Two-electron density-matrix bounds for AlCl⁺, (9e, 8o)

The bond length is set to 2.04 Å. H is the Coulomb Hamiltonian of 9 electrons in the 8 natural orbitals of a ²A₁ CASSCF/cc-pVTZ solution, with 10 inner orbitals (6 a₁, 2 b₁, 2 b₂) kept full. This finite model is defined by its integrals in double precision, and its lower bounds say nothing about the continuum.

Orbitals (C2v labels; main atomic weights; outer means beyond the valence shells):
1 (a₁): mainly s (σ); Cl 3s 77%, Al 3p 10%
2 (b₁), 3 (b₂): Cl 3pπ
4 (a₁): σ; Cl 3p 71%, Cl 3s 13%
5 (a₁): σ on Al; Al 3s 65%, Al 3p 27%
6 (a₁): outer Cl dσ
7 (b₁), 8 (b₂): outer Cl dπ

The determinant Φ with occupations |22221000⟩ and unpaired spins up lies at −701.2072 hartree. E is H's lowest doublet eigenvalue, in millihartree (mEh) from there, and −E will be called the correlation energy. How closely does each positivity condition bound E, and what does it forbid?

Energy bounds are rounded outwards (lower ones down, upper ones up). The gaps and percentages that follow come from the printed numbers, and are rounded down where marked ≥.

⟨H⟩ is linear in the one- and two-electron density matrices (the moments), so its minimum under conditions that every state obeys is a lower bound, here certified in interval arithmetic. The minimizing moments are called the optimum. With annihilators a, occupations n = a†a and their total N, ⟨B†B⟩ ≥ 0 for any linear combination B of monomials aa (D), a†a† (Q) or a†a (G). For aaa (T1) or a†aa (T2), the three-electron terms cancel in ⟨B†B + BB†⟩ ≥ 0. With S_z = S = 1/2, the sum rules are ⟨X(N↑ − 5)⟩ = ⟨X(N↓ − 4)⟩ = ⟨XS₊⟩ = 0 for X = 1 or a†a. They fix 10 ↑↑, 20 ↑↓ and 6 ↓↓ electron pairs, and 3, 12 and 6 hole pairs. The 876 distinct moments fill blocks of these sizes.
operators | A₁ | A₂ | B₁ | B₂
D, Q, ΔS_z = 0 | 24 | 8 | 16 | 16
D, Q, ΔS_z = ±1 | 8 | 4 | 8 | 8
G, ΔS_z = 0 | 48 | 16 | 32 | 32
G, ΔS_z = ±1 | 24 | 8 | 16 | 16
T1, ΔS_z = ±1/2 | 64 | 48 | 56 | 56
T1, ΔS_z = ±3/2 | 12 | 16 | 14 | 14
T2, ΔS_z = ±1/2 | 224 | 144 | 184 | 184
T2, ΔS_z = ±3/2 | 64 | 48 | 56 | 56

H couples Φ by V = 146 mEh to a function with occupations |21211110⟩ that lies Δ = 1567 above it, so those two alone reach about Δ/2 − √(V² + Δ²/4) = −13. Full CI (616 ²A₁ functions) gives a state Ψ with the leading weights |22221000⟩ 0.965, |21211110⟩ 0.0055, |22111101⟩ 0.0055, |21121011⟩ 0.0043, |22201200⟩ 0.0032, |20221020⟩ 0.0028 and occupations 1.998, 1.982, 1.982, 1.969, 1.001, 0.023, 0.023, 0.023. Ψ proves E ≤ −62.1585 and is numerically exact, so a lower bound's gap to that is its own slack. Among cheaper upper bounds, CISD (79 functions) gives −59.8, CISDT (258 functions) gives −60.39 and CISDTQ (478 functions) gives −62.129, with excitations counted by orbital occupations.

In the ladder, Pauli caps each spin orbital at one electron. An eigenvalue is the least value of a condition's mean square over B with coefficients of norm 1, and the last column has those below −10⁻⁵ of the next two conditions, at each optimum.
conditions | E ≥ | gap | gap over −E | seconds | eigenvalues
D | −5002 | 4939.8415 | 7947% | 0.4 | Q −3.3, G −15
D+Pauli | −2798 | 2735.8415 | 4401% | 0.4 | Q −1.0, G −5.9
DQ | −350 | 287.8415 | 463% | 0.4 | G −0.91, T1 −0.19
DG | −79.63 | 17.4715 | 28% | 0.6 | Q −0.029, T1 −0.027
DQG | −69.33 | 7.1715 | 12% | 0.7 | T1 −0.0064, T2 −0.0093
DQG+T1 | −64.57 | 2.4115 | 3.9% | 1.4 | T2 −0.0011
DQG+T2 | −62.2928 | 0.1343 | 0.22% | 8.6 | –
DQG+T1+T2 | −62.2928 | 0.1343 | 0.22% | 11 | –

D alone lets orbital 4 [σ] hold 4.15 electrons, and Pauli closes 45% of the D gap.

The D+Pauli optimum violates Q, for example on orbitals 4 [σ] and 5 [σ on Al]. For B = a†₄↑a†₅↑, B†B = (1−n₄↑)(1−n₅↑) = 1 − n₄↑ − n₅↑ + n₄↑n₅↑ has the rounded mean 0.000 in Ψ, but −0.992 in that optimum. In all, Q closes 89% of the D+Pauli gap. Imposing this inequality alone gives E ≥ −2774, or 1.0% of the gain from Q. All of Q on these 2 orbitals gives E ≥ −2739, or 2.4% of that gain.

The DQ optimum violates G, for example on orbitals 6 [outer Cl dσ] and 7 [outer Cl dπ]. Take B₁ = a†₆↑a₇↑ and B₂ = a†₇↓a₆↓.
rounded mean of | Ψ | DQ
B₁†B₁ = (1−n₆↑)n₇↑ = n₇↑ − n₆↑n₇↑ | 0.009 | 0.005
B₂†B₂ = n₆↓(1−n₇↓) = n₆↓ − n₆↓n₇↓ | 0.009 | 0.000
B₁†B₂ = a†₇↑a₆↑a†₇↓a₆↓ = a†₇↑a†₇↓a₆↓a₆↑ | 0.004 | 0.064
In the last column B₂ has a mean square of about zero, which by Cauchy–Schwarz leaves no room for such a cross term. For B = B₁ − B₂, ⟨B†B⟩ = 0.005 + 0.000 − 2×0.064 = −0.123, against 0.010 in Ψ. In all, G closes 98% of the DQ gap. Imposing this 2×2 block alone gives E ≥ −346, or 1.4% of the gain from G. All of G on these 2 orbitals gives E ≥ −342, or 2.9% of that gain.

The DG optimum violates Q, for example on orbitals 4 [σ] and 7, 8 [outer Cl dπ]. Take B₁ = a†₈↑a†₈↓, B₂ = a†₇↑a†₇↓ and B₃ = a†₄↑a†₄↓.
rounded mean of | Ψ | DG
B₁†B₁ = (1−n₈↑)(1−n₈↓) = 1 − n₈↑ − n₈↓ + n₈↑n₈↓ | 0.983 | 0.981
B₂†B₂ = (1−n₇↑)(1−n₇↓) = 1 − n₇↑ − n₇↓ + n₇↑n₇↓ | 0.983 | 0.981
B₃†B₃ = (1−n₄↑)(1−n₄↓) = 1 − n₄↑ − n₄↓ + n₄↑n₄↓ | 0.009 | 0.004
B₁†B₂ = a₈↓a₈↑a†₇↑a†₇↓ = a†₇↑a†₇↓a₈↓a₈↑ | 0.003 | 0.007
B₁†B₃ = a₈↓a₈↑a†₄↑a†₄↓ = a†₄↑a†₄↓a₈↓a₈↑ | −0.048 | −0.073
B₂†B₃ = a₇↓a₇↑a†₄↑a†₄↓ = a†₄↑a†₄↓a₇↓a₇↑ | −0.048 | −0.073
For B = B₁ + B₂ + 10B₃, the last column gives ⟨B†B⟩ = 0.981 + 0.981 + 100×0.004 + 2×0.007 − 20×0.073 − 20×0.073 = −0.544, against 0.952 in Ψ. In all, Q closes 59% of the DG gap. Imposing this 3×3 block alone gives E ≥ −79.10, or 5.1% of the gain from Q. All of Q on these 3 orbitals gives E ≥ −79.10, or 5.1% of that gain.

The DQG optimum violates T1, for example on orbitals 2 [Cl 3pπ], 4 [σ], 6 [outer Cl dσ] and 7 [outer Cl dπ]. Take B₁ = a₆↑a₄↓a₂↑ and B₂ = a₇↑a₂↓a₂↑ (braces are anticommutators).
rounded mean of | Ψ | DQG
{B₁†, B₁} = n₂↑n₄↓n₆↑ + (1−n₂↑)(1−n₄↓)(1−n₆↑) = 1 − n₂↑ − n₄↓ − n₆↑ + n₂↑n₄↓ + n₂↑n₆↑ + n₄↓n₆↑ | 0.0069 | 0.0076
{B₂†, B₂} = n₂↑n₂↓n₇↑ + (1−n₂↑)(1−n₂↓)(1−n₇↑) | 0.0031 | −0.0006
{B₁†, B₂} = [n₂↑ + (1−n₂↑)]a†₄↓a†₆↑a₇↑a₂↓ = a†₄↓a†₆↑a₇↑a₂↓ | 0.0025 | 0.0040
The last column's −0.0006 for B₂ is already impossible, and the cross term makes it worse. For B = B₁ − 2B₂, ⟨B†B + BB†⟩ = 0.0076 − 4×0.0006 − 4×0.0040 = −0.0108, against 0.0093 in Ψ. In all, T1 closes 66% of the DQG gap. Imposing this 2×2 block alone gives E ≥ −69.26, or 1.5% of the gain from T1. All of T1 on these 4 orbitals gives E ≥ −69.03, or 6.3% of that gain.

The DQG optimum violates T2, for example on orbitals 3 [Cl 3pπ], 4 [σ], 6 [outer Cl dσ] and 8 [outer Cl dπ]. Take B₁ = a†₈↑a₈↓a₄↓ and B₂ = a†₆↑a₈↓a₃↓.
rounded mean of | Ψ | DQG
{B₁†, B₁} = n₄↓(1−n₈↑)n₈↓ + (1−n₄↓)n₈↑(1−n₈↓) = n₈↑ − n₄↓n₈↑ + n₄↓n₈↓ − n₈↑n₈↓ | 0.0052 | 0.0035
{B₂†, B₂} = n₃↓(1−n₆↑)n₈↓ + (1−n₃↓)n₆↑(1−n₈↓) | 0.0032 | −0.0007
{B₁†, B₂} = −[n₈↓ + (1−n₈↓)]a†₄↓a†₆↑a₈↑a₃↓ = −a†₄↓a†₆↑a₈↑a₃↓ | −0.0025 | −0.0040
The last column's −0.0007 for B₂ is already impossible, and the cross term makes it worse. For B = B₁ + B₂, ⟨B†B + BB†⟩ = 0.0035 − 0.0007 − 2×0.0040 = −0.0052, against 0.0034 in Ψ. In all, T2 closes 98% of the DQG gap. Imposing this 2×2 block alone gives E ≥ −69.17, or 2.3% of the gain from T2. All of T2 on these 4 orbitals gives E ≥ −68.40, or 13% of that gain.

The DQG+T1 optimum violates T2, for example on orbitals 4 [σ], 5 [σ on Al] and 6 [outer Cl dσ]. Take B₁ = a†₅↓a₅↑a₄↑ and B₂ = a†₄↓a₆↑a₄↑.
rounded mean of | Ψ | DQG+T1
{B₁†, B₁} = n₄↑n₅↑(1−n₅↓) + (1−n₄↑)(1−n₅↑)n₅↓ = n₅↓ + n₄↑n₅↑ − n₄↑n₅↓ − n₅↑n₅↓ | 0.98255 | 0.98112
{B₂†, B₂} = n₄↑(1−n₄↓)n₆↑ + (1−n₄↑)n₄↓(1−n₆↑) | 0.00089 | 0.00043
{B₁†, B₂} = −[n₄↑ + (1−n₄↑)]a†₄↓a†₅↑a₆↑a₅↓ = −a†₄↓a†₅↑a₆↑a₅↓ | 0.02090 | 0.02565
In the last column the cross term's size exceeds the Cauchy–Schwarz limit √(0.98112×0.00043) = 0.02054. For B = B₁ − 28B₂, ⟨B†B + BB†⟩ = 0.98112 + 784×0.00043 − 56×0.02565 = −0.11816, against 0.50991 in Ψ. In all, T2 closes 94% of the DQG+T1 gap. Imposing this 2×2 block alone gains next to nothing. All of T2 on these 3 orbitals gives E ≥ −64.48, or 4.0% of the gain from T2.

The optima's moments, here and above, are uncertified. In this selection, n with no arrow counts both spins, and S is an orbital's spin.
rounded mean of | Ψ | DQG+T1+T2 | DQG+T1 | DQG | DQ
n₁ | 1.998 | 1.998 | 1.998 | 1.997 | 1.955
n₂, n₃ | 1.982 | 1.982 | 1.980 | 1.976 | 1.849
n₄ | 1.969 | 1.969 | 1.968 | 1.969 | 1.828
n₅ | 1.001 | 1.001 | 1.003 | 1.004 | 1.070
n₆ | 0.023 | 0.023 | 0.024 | 0.028 | 0.146
n₇, n₈ | 0.023 | 0.023 | 0.024 | 0.025 | 0.151
a†₆↑a†₆↓a₄↓a₄↑ | −0.057 | −0.057 | −0.058 | −0.047 | −0.242
a†₇↑a†₇↓a₂↓a₂↑ | −0.054 | −0.054 | −0.055 | −0.059 | −0.271
a†₇↑a†₇↓a₄↓a₄↑ | −0.048 | −0.048 | −0.051 | −0.059 | −0.154
S₄·S₆ | −0.008 | −0.008 | −0.008 | −0.008 | 0.002
S₂·S₇ | −0.008 | −0.008 | −0.008 | −0.008 | 0.004

So −62.2928 ≤ E ≤ −62.1585. CISD provably holds at least 59.8/69.33 ≥ 86.2% of the correlation energy by DQG, and 59.8/62.2928 ≥ 95.9% by DQG+T1+T2.